Spectral gap of a quantum graph with 14 vertices and 18 wires

The wires are AB, AD, BC, CI, DF, DJ, EF, EH, FG, HI of length 1; BE, GJ, HL of length 2; AG, CK, DG, IM, JN of length 4. The Hamiltonian is −d²/dx², with ψ continuous and outgoing slopes that add up to zero at each vertex, so λ₁ = 0. Bound the gap λ₂. How far does it fall when a wire is cut at its midpoint?

Bounds are rounded outwards (lower ones down, upper ones up). Percentages and ratios come from the printed bounds.

Cutting CK, HL, IM or JN disconnects the graph, so rearrangement compares it only with an interval of the same length 36 (Nicaise): λ₂ ≥ π²/1296 ≥ 0.00761.

From above, take ψ linear on each wire, with A = 2, B = −2, C = −5, D = 4, E = −1, F = 2, G = 4, H = −4, I = −6, J = 6, K = −10, L = −4, M = −11, N = 12.

wire | ℓ | ∫ψ′² | ∫ψ | ∫ψ²
AB | 1 | 16 | 0 | 4/3
AD | 1 | 4 | 3 | 28/3
AG | 4 | 1 | 12 | 112/3
BC | 1 | 9 | −7/2 | 13
BE | 2 | 1/2 | −3 | 14/3
CI | 1 | 1 | −11/2 | 91/3
CK | 4 | 25/4 | −30 | 700/3
DF | 1 | 4 | 3 | 28/3
DG | 4 | 0 | 16 | 64
DJ | 1 | 4 | 5 | 76/3
EF | 1 | 9 | 1/2 | 1
EH | 1 | 9 | −5/2 | 7
FG | 1 | 4 | 3 | 28/3
GJ | 2 | 2 | 10 | 152/3
HI | 1 | 4 | −5 | 76/3
HL | 2 | 0 | −8 | 32
IM | 4 | 25/4 | −34 | 892/3
JN | 4 | 9 | 36 | 336
all | 36 | 89 | −3 | 3560/3

With its mean removed, λ₂ ≤ 89/(3560/3 − (−3)²/36) = 1068/14237 ≤ 0.07502.

On all such functions, ∫ψ′² − 0.072∫ψ² has the diagonal (2.106, 2.404, 2.106, 3.082, 2.404, 2.928, 1.736, 2.404, 2.106, 1.582, 0.154, 0.452, 0.154, 0.154) and the off-diagonals −1.012 for ℓ = 1, −0.524 for ℓ = 2 and −0.298 for ℓ = 4. Of its pivots 2.11, 1.92, 1.57, 2.43, 2.20, 1.97, 0.772, 1.64, 0.443, −2.14, 0.118, 0.349, 0.101, 0.011, one is negative, so these functions' gap exceeds 0.072. The rest of a general ψ vanishes at the vertices, adds its energy without a cross term, and costs at least π²/16. By Cauchy–Schwarz, 1/λ₂ ≤ 1/0.072 + 16/π², so λ₂ ≥ 0.06447. Dividing the wires into equal elements, the same two arguments give:

length | nodes | lower | upper | width/upper | time
1 | 32 | 0.06769 | 0.06817 | 0.70% | 2 ms
1/2 | 68 | 0.06776 | 0.06788 | 0.18% | 3 ms
1/4 | 140 | 0.067778 | 0.067808 | 0.044% | 10 ms
1/8 | 284 | 0.0677819 | 0.0677894 | 0.011% | 50 ms

On a wire of length ℓ, a solution of energy k² is fixed by its end values, which allows an exact count. The number of levels below k² is Σ⌊kℓ/π⌋ plus the number of negative Gaussian pivots of the vertex matrix with diagonal Σ cot kℓ and off-diagonals −1/sin kℓ.

Here every kℓ is below π, so only the pivots count.

k | pivots, A to N | count
0.26035 | 8.09, 7.39, 6.05, 9.35, 8.47, 7.60, 2.96, 6.35, 1.76, −7.85, 0.443, 1.35, 0.379, 4.3×10⁻⁵ | 1
0.26036 | 8.09, 7.39, 6.05, 9.35, 8.47, 7.60, 2.96, 6.35, 1.76, −7.85, 0.443, 1.35, 0.379, −0.00015 | 2

The count alone gives 0.0677821 ≤ λ₂ ≤ 0.0677874, and its lower bound is 8.9 times the first one.

A cut only removes a constraint, so it cannot raise λ₂. The same count is repeated for each wire that lies on a loop.

cut | trial ψ at its vertices | new λ₂ ≥ | new λ₂ ≤ | change of midpoint
AB | 2, −2 | 0.041887 | 0.041888 | −38%
BC | −2, −5 | 0.037881 | 0.037882 | −44%
EF | −1, 2 | 0.040607 | 0.040608 | −40%
EH | −1, −4 | 0.042283 | 0.042284 | −38%
AD | 2, 4 | 0.056707 | 0.056708 | −16%
AG | 2, 4 | 0.065681 | 0.065682 | −3.1%
DF | 4, 2 | 0.064392 | 0.064393 | −5.0%
DJ | 4, 6 | 0.050699 | 0.050700 | −25%
FG | 2, 4 | 0.060847 | 0.060848 | −10%
GJ | 4, 6 | 0.064439 | 0.064441 | −4.9%
HI | −4, −6 | 0.049325 | 0.049326 | −27%
BE | −2, −1 | 0.067400 | 0.067401 | −0.57%
CI | −5, −6 | 0.054263 | 0.054264 | −20%
DG | 4, 4 | 0.067725 | 0.067726 | −0.09%

Among these, the largest fall is 44%, for BC.